A particle in a convex heptagon

The vertices are A(4, 0), B(9, 0), C(10, 2), D(8, 6), E(3, 6), F(0, 4) and G(0, 1). Bound the lowest eigenvalue λ of the continuum −∇² with hard walls.

Bounds are rounded outwards (lower ones down, upper ones up), and mean energies are rounded up. Gaps and errors come from the printed bounds.

Each side has a linear function d that vanishes on it, and a point's distance from it is d/|∇d|.

side | function | length | value at (5, 3) | length/distance
AB | d₁ = y | 5 | 3 | 5/3
BC | d₂ = y + 18 − 2x | √5 | 11 | 5/11
CD | d₃ = 22 − 2x − y | 2√5 | 9 | 10/9
DE | d₄ = 6 − y | 5 | 3 | 5/3
EF | d₅ = 2x + 12 − 3y | √13 | 13 | 1
FG | d₆ = x | 3 | 5 | 3/5
GA | d₇ = x + 4y − 4 | √17 | 13 | 17/13

The area is S = 50, the perimeter P = 27.437, and the last column adds up to Q = 7.8067. As d₁ + d₄ = 6, the inradius is R ≤ 6/(1 + 1) ≤ 3.000. With j = 2.4048255… the first zero of J₀, the classical inequalities for convex regions give:

name | inequality | bound
Hersch | λ ≥ (π/2R)² | 0.2741
Makai | λ ≥ (πP/4S)² | 0.1857
Faber–Krahn | λ ≥ πj²/S | 0.3633
Pólya–Szegő | λ ≤ j²Q/2S | 0.4515
Pólya | λ ≤ (πP/2S)² | 0.7430

Next, |∇ψ|² = (∂yψ)² + (∂xψ)². The longest chords in these directions are 6×(0, 1) (between D and (8, 0)) and 10×(1, 0) (between C and (0, 2)). On a chord t×v, the squared derivative along v costs at least π²/t², so λ ≥ π²(1/36 + 1/100) ≥ 0.3728.

Barta's bound is the infimum of −∇²φ/φ for a positive φ. With φ = d₁^0.7 d₂^0.6 d₃^0.6 d₄^0.7 d₅^0.3 d₆^0.8 d₇^0.3 that ratio is

0.21/d₁² + 1.2/d₂² + 1.2/d₃² + 0.21/d₄² + 2.73/d₅² + 0.16/d₆² + 3.57/d₇² − 0.84/(d₁d₂) + 0.84/(d₁d₃) + 0.98/(d₁d₄) + 1.26/(d₁d₅) − 1.68/(d₁d₇) − 2.16/(d₂d₃) + 0.84/(d₂d₄) + 2.52/(d₂d₅) + 1.92/(d₂d₆) − 0.72/(d₂d₇) − 0.84/(d₃d₄) + 0.36/(d₃d₅) + 1.92/(d₃d₆) + 2.16/(d₃d₇) − 1.26/(d₄d₅) + 1.68/(d₄d₇) − 0.96/(d₅d₆) + 1.8/(d₅d₇) − 0.48/(d₆d₇).

Exact Bernstein coefficients on 18 triangles show it to be at least 0.301. At (5.1, 3), where d = (3, 10.8, 8.8, 3, 13.2, 5.1, 13.1), it is 0.3023. This bound is below Faber–Krahn's.

Crouzeix–Raviart elements prove λ₂ ≥ 0.801, so Temple's bound is mean − variance/(0.801 − mean). The trial states are d₁d₂d₃d₄d₅d₆d₇ times a polynomial. The mean energy and variance below belong to the polynomial that is best for Temple, and Rayleigh's upper bound has its own.

degree | terms | mean | variance | Temple | Rayleigh | gap/Rayleigh | time
0 | 1 | 0.4472 | 0.12997 | 0.0798 | 0.4472 | 82% | 9 ms
1 | 3 | 0.4797 | 0.11409 | 0.1246 | 0.4456 | 72% | 10 ms
2 | 6 | 0.4717 | 0.1002 | 0.1674 | 0.4265 | 61% | 10 ms
4 | 15 | 0.47825 | 0.07735 | 0.2385 | 0.4206 | 43% | 20 ms
6 | 28 | 0.49773 | 0.064124 | 0.2862 | 0.4184 | 32% | 40 ms
8 | 45 | 0.5195 | 0.0571 | 0.3166 | 0.41752 | 24% | 60 ms

Lehmann–Goerisch with 866 quintic finite-element functions gives 0.4167028 ≤ λ ≤ 0.4167032. Measured from the latter, Temple's error at degree 8 is about 120 times Rayleigh's. At A, with 166.0°, ψ grows as r^1.08, but these polynomials as r².